Two equal rooms joined by three doors

The hard box 0 < x < 10, 0 < y < 5 has a thin hard wall at x = 5, open for 0 < y < 1, 2 < y < 3 and 4 < y < 5. Bound the lowest levels of the continuum −∇².

Bounds, including those on the lowest level's shift, are rounded outwards (lower ones down, upper ones up). Gaps and the shift come from the printed numbers.

Without the wall, the first levels are π²/20 = 0.4935 and 2π²/25 = 0.789568. With the doors shut, the first is 2π²/25 = 0.789568. At energy E, the mode sin qy with q = mπ/5 has κ = √(q² − E), and with unit value at the wall and zero at both ends, its slope drops there by D = 2κ coth 5κ.

Weinstein's method lowers the levels by relaxing ψ = 0 on the wall to the single condition ∫gψ dy = 0. Take g = 6 on (1, 1.25), 5 on (1.25, 1.75), 12 on (1.75, 2), 12 on (3, 3.25), 5 on (3.25, 3.75) and 6 on (3.75, 4), so that G = ∫g sin qy dy = [6 cos(q) − cos(5q/4) + 7 cos(7q/4) − 12 cos(2q) + 12 cos(3q) − 7 cos(13q/4) + cos(15q/4) − 6 cos(4q)]/q. At E = 0.753:

m | κ | D | G | G²/D ≤
1 | 0.59851i | −7.972 | 11.512 | −16.62
3 | 1.6733 | 3.347 | 1.748 | 0.92
5 | 3.0194 | 6.039 | −7.858 | 10.23
7 | 4.312 | 8.624 | 3.748 | 1.63
9 | 5.588 | 11.18 | −2.051 | 0.38
11 | 6.857 | 13.71 | 2.341 | 0.40
13 | 8.122 | 16.24 | 1.828 | 0.21
15 | 9.385 | 18.77 | −5.020 | 1.35
17 | 10.646 | 21.29 | 2.633 | 0.33
19 | 11.906 | 23.81 | −0.222 | 0.01

The modes that the table skips have G = 0. The later terms add at most 0.66, for a total of at most −0.5. A negative total means that the constraint removes the one level below E, so λ₁ ≥ 0.753. From above, let ψ solve −∇²ψ = Eψ in each room. Across the doors it is piecewise linear, with 0 at the ends and 1 at 0.5, 3 at 2.5 and 1 at 4.5. Its transform is F = [4 sin(q/2) − 2 sin(q) − 6 sin(2q) + 12 sin(5q/2) − 6 sin(3q) − 2 sin(4q) + 4 sin(9q/2)]/q². At E = 0.768:

m | κ | D | F | F²D ≤
1 | 0.610914i | −14.005 | 1.7942 | −45.08
3 | 1.669 | 3.338 | −0.641 | 1.38
5 | 3.017 | 6.034 | 2.0264 | 24.78
7 | 4.310 | 8.620 | −0.454 | 1.78
9 | 5.5865 | 11.173 | 0.8830 | 8.72
11 | 6.856 | 13.71 | −0.5911 | 4.80
13 | 8.121 | 16.24 | 0.132 | 0.29
15 | 9.384 | 18.77 | −0.225 | 0.96
17 | 10.645 | 21.29 | 0.020 | 0.01
19 | 11.906 | 23.81 | −0.005 | 0.01

The modes that the table skips have F = 0. The later terms add at most 1.13, for a total of at most −1.22. This has the sign of ∫|∇ψ|² − Eψ², so λ₁ ≤ 0.768. With several functions of each kind the sums become matrices, whose negative eigenvalues count the levels. The first row below starts afresh, with a constant g on each piece of wall and a single hat function in each door, and later rows subdivide these, most finely near the wall's tips. Levels that the first row already fixes to within 0.05% are left out.

functions g, ψ | λ₁ | λ₃ | λ₄ | λ₁'s gap/shift | time
2, 3 | 0.746 to 0.768 | 1.792 to 1.882 | 1.947 to 1.962 | 69% | 0.1 s
8, 7 | 0.7541 to 0.7621 | 1.827 to 1.860 | 1.952 to 1.958 | 25% | 0.1 s
16, 17 | 0.7567 to 0.7588 | 1.838 to 1.847 | 1.953 to 1.955 | 6.6% | 0.2 s
36, 41 | 0.75760 to 0.75776 | 1.841 to 1.843 | 1.954 to 1.955 | 0.50% | 0.5 s

The shift of λ₁ from the shut room is 0.03180 to 0.03197, and the table divides by the first. This shift is also the splitting from the lowest odd state, since that ignores the doors.